Band bottom of a rectangular array of antidots with plane group pg

A particle in the infinite continuum has H = −∇²/(4π²) + V. The cell is spanned by perpendicular vectors of lengths 1 and 0.8. With centres in fractional coordinates, V = 4 in discs of radius 0.15 centred at (0.15, 0.65) and (0.85, 0.15); V = 4 in discs of radius 0.11 centred at (1/2, 0) and (1/2, 1/2); and V = 0 elsewhere. Bound its least energy E₀.

Bounds are rounded outwards (lower ones down, upper ones up), and each term in a sum's upper bound is rounded up. Percentage widths come from the printed numbers.

The discs fill f = 2×π×0.15²/0.8 ≈ 0.176715 and 2×π×0.11²/0.8 ≈ 0.095033 of the cell. So ⟨V⟩ ≈ 1.08699, its variance is σ² ≈ 3.166, and 0 ≤ E₀ ≤ 1.087. Wave vectors are listed in the reciprocal basis, so exp(2πi G·r) is periodic for integers G = (h, j), and |G|² = h² + 1.5625j². The ground state is periodic, and every wave but the constant has kinetic energy t = |G|² ≥ 1. Temple's bound fails, since 1 doesn't exceed ⟨V⟩. Capping all those t at 1 lowers H to 1 + V minus the projector on the constant. So E is a lower bound if 1 + V − E is positive, with harmonic mean at least 1. At E = 0.227 that mean is 1/(0.176715/4.773 + 0.095033/4.773 + 0.728252/0.773) ≈ 1.0010.

The Fourier coefficients are V(G) = Σ V f F S, where F = 2J₁(x)/x at x = 2π|G| × radius, and S is the mean of exp(−2πi G·r) over the centres. Let w sum |V(G)|² over a set of equivalent G, so that by Parseval the w total σ². Among the first shells, it vanishes for (0, 1). Off the constant, H ≥ t, so by the Schur complement any E below 1 with Σ w/(t − E) ≤ ⟨V⟩ − E is a lower bound. Try E = 0.412, with F and w calculated from unrounded values:

G | count | t | x | F | S | w | w/(t − 0.412) ≤
(1, 0) | 2 | 1 | 0.94, 0.69 | 0.893, 0.941 | 0.588, −1 | 0.000345 | 0.0006
(1, 1) | 4 | 2.5625 | 1.51, 1.11 | 0.741, 0.855 | 0.655 + 0.476i, 0 | 0.71867 | 0.3342
(2, 0) | 2 | 4 | 1.88, 1.38 | 0.617, 0.779 | −0.309, 1 | 0.0522 | 0.0146
(2, 1) | 4 | 5.5625 | 2.22, 1.63 | 0.497, 0.703 | 0.769 + 0.559i, 0 | 0.4469 | 0.0868
(0, 2) | 2 | 6.25 | 2.36, 1.73 | 0.449, 0.670 | −0.309 − 0.951i, 1 | 0.2315 | 0.0397
(1, 2) | 4 | 7.25 | 2.54, 1.86 | 0.384, 0.625 | −0.182 − 0.559i, −1 | 0.4217 | 0.0617
(3, 0) | 2 | 9 | 2.83, 2.07 | 0.283, 0.551 | −0.951, −1 | 0.3197 | 0.0373

The remaining 0.975, or 31% of σ², has t ≥ 10.25 and adds at most 0.0992. The total, 0.6741, is under ⟨V⟩ − E ≥ 0.6749, so E₀ ≥ 0.412, which beats 0.227.

Now keep all waves below t = Λ, and write [g] for a function's matrix in them. Schur's bound subtracts ([V²] − [V]²)/(Λ − E) from [V]. Capping the kinetic energy at Λ replaces [V] by [1/(Λ + V − E)]⁻¹ − Λ + E, since a positive g is at least [1/g]⁻¹. Either way, E is a lower bound if t plus that matrix has no eigenvalue below E.

waves | Λ | Ritz (upper) | Schur | capped | width/(⟨V⟩ − E₀) | time
1 | 1 | 1.09 | −0.74 | 0.22 | 221% | 5 ms
9 | 4 | 0.84 | 0.33 | 0.55 | 74% | 7 ms
23 | 10.25 | 0.711 | 0.647 | 0.660 | 13% | 10 ms
71 | 29 | 0.698 | 0.684 | 0.685 | 3.3% | 30 ms
199 | 80.6 | 0.6943 | 0.6914 | 0.6915 | 0.71% | 0.2 s
603 | 239 | 0.69358 | 0.69300 | 0.69301 | 0.14% | 3.2 s

So 0.69301 ≤ E₀ ≤ 0.69358. From 71 waves on, the width falls about as Λ^−1.5. The Ritz state has kinetic energy 0.27, and 6.3% and 4.2% of its weight in the two sets of discs, which fill 18% and 9.5%.

Second-order perturbation theory has Σw/t ≈ 0.0003 + 0.2805 + 0.0131 + 0.0803 + 0.0370 + 0.0582 + 0.0355, plus at most 0.0952. Its energy, in [0.486, 0.583], is provably too low.

At other strengths:

V scaled by | ⟨V⟩ | capped, one wave | E₀ from 199 waves
−1 | −1.087 | −3.327 | [−1.7703, −1.7647]
0.25 | 0.272 | 0.146 | [0.2404, 0.2407]
1 | 1.087 | 0.227 | [0.6915, 0.6943]
4 | 4.348 | 0.259 | [1.232, 1.249]